A wire network of four cells at flux 1/4 per square

· · 1 1 ·
2 · 1 1 ·
2 1 1 3 4
· 1 · · ·

Equal digits mark the unit squares of one cell, and thin wires follow the cells' outlines. With f = 1/4 flux quanta per square, bound the lowest eigenvalue λ of (−i d/ds − a)², where a is the vector potential along a wire and junctions are Kirchhoff. In a superconductor, λ sets the Little–Parks shift of Tc.

Bounds are rounded outwards (lower ones down, upper ones up). Percentages come from the printed bounds.

From the picture's lower left corner, the junctions are at A(1, 2), B(4, 2), C(1, 1), D(3, 1), E(4, 1). A ring of length P whose flux is δ from an integer costs at least (2πδ/P)². Share out each wire's kinetic energy among rings:

cells enclosed | wires | P | flux | level | share | share×level ≥
1 | AB AC BD CD | 14 | 7/4 | π²/784 | 1/6 | 0.0020
2 | AC AC′ | 6 | 1/2 | π²/36 | 1/6 | 0.0456
4 | BE BE′ | 4 | 1/4 | π²/64 | 1/6 | 0.0257
3, 4 | BD BE′ DE | 6 | 1/2 | π²/36 | 1/6 | 0.0456
1, 2, 3 | AB AC′ BE CD DE | 18 | 5/2 | π²/324 | 5/6 | 0.0253

No wire's shares may exceed 1 in all, and each wire collects share×level from every ring through it. The phase θ is for later.

wire | cells beside it | ℓ | θ = 2πf∫x dy | share used | cost per probability
AB | 1 | 7 | −2π | 1 | 0.0020 + 0.0253 = 0.0273
AC | 1, 2 | 1 | −π/2 | 1/3 | 0.0020 + 0.0456 = 0.0476
AC′ | 2 | 5 | π/2 | 1 | 0.0456 + 0.0253 = 0.0709
BD | 1, 3 | 2 | −3π/2 | 1/3 | 0.0020 + 0.0456 = 0.0476
BE | 3, 4 | 1 | −2π | 1 | 0.0257 + 0.0253 = 0.0510
BE′ | 4 | 3 | −5π/2 | 1/3 | 0.0257 + 0.0456 = 0.0713
CD | 1 | 4 | π/2 | 1 | 0.0020 + 0.0253 = 0.0273
DE | 3 | 1 | 0 | 1 | 0.0456 + 0.0253 = 0.0709

The cheapest wire bounds the whole, so λ ≥ 0.0273, set by AB and CD. From above, London's trial state has constant modulus. If its phase winds (2, 0, 0, 0) times around the cells, its loop currents 2πj obey Kirchhoff's equations, with lengths as resistances and winding − flux as the source:

14j₁ − j₂ − 2j₃ = 2 − 7/4
−j₁ + 6j₂ = −1/2
−2j₁ + 4j₃ − j₄ = −1/4
−j₃ + 4j₄ = −1/4

Thus j = (0, −1, −1, −1)/12, and Σj×(right side) = 1/12. Times 4π², over the total length 24, this gives λ ≤ 0.1371. The windings (2, 1, 0, 0) give the next-lowest value, 0.1407.

Solving on each wire gives an exact count. The levels below k² number Σ⌊kℓ/π⌋ plus the negative pivots of the Hermitian matrix with diagonal Σ cot kℓ and off-diagonals −Σexp(iθ)/sin kℓ.

Here every kℓ is below π, so only the pivots count.

k | pivots, A to E | count
0.2959 | 2.82, 4.57, 1.49, 3.59, 0.00043 | 0
0.296 | 2.82, 4.57, 1.49, 3.59, −0.012 | 1

The count gives 0.087556 ≤ λ ≤ 0.087616. The rings reach 31% of that upper bound, and London's exceeds it by 56%.

The three methods at this and other fields:

flux f | rings' bound, best shares | λ | London's bound | windings
1/16 | 0.0180 | 0.0369 to 0.0370 | 0.0408 | (0, 0, 0, 0)
1/8 | 0.0114 | 0.0316 to 0.0317 | 0.0343 | (1, 0, 0, 0)
3/16 | 0.0408 | 0.0877 to 0.0878 | 0.110 | (1, 0, 0, 0)
1/4 | 0.0286 | 0.087556 to 0.087616 | 0.138 | (2, 0, 0, 0)
3/8 | 0.0246 | 0.0642 to 0.0643 | 0.175 | (3, 1, 0, 0)
1/2 | 0.0188 | 0.0308 to 0.0309 | 0.177 | (4, 1, 0, 1)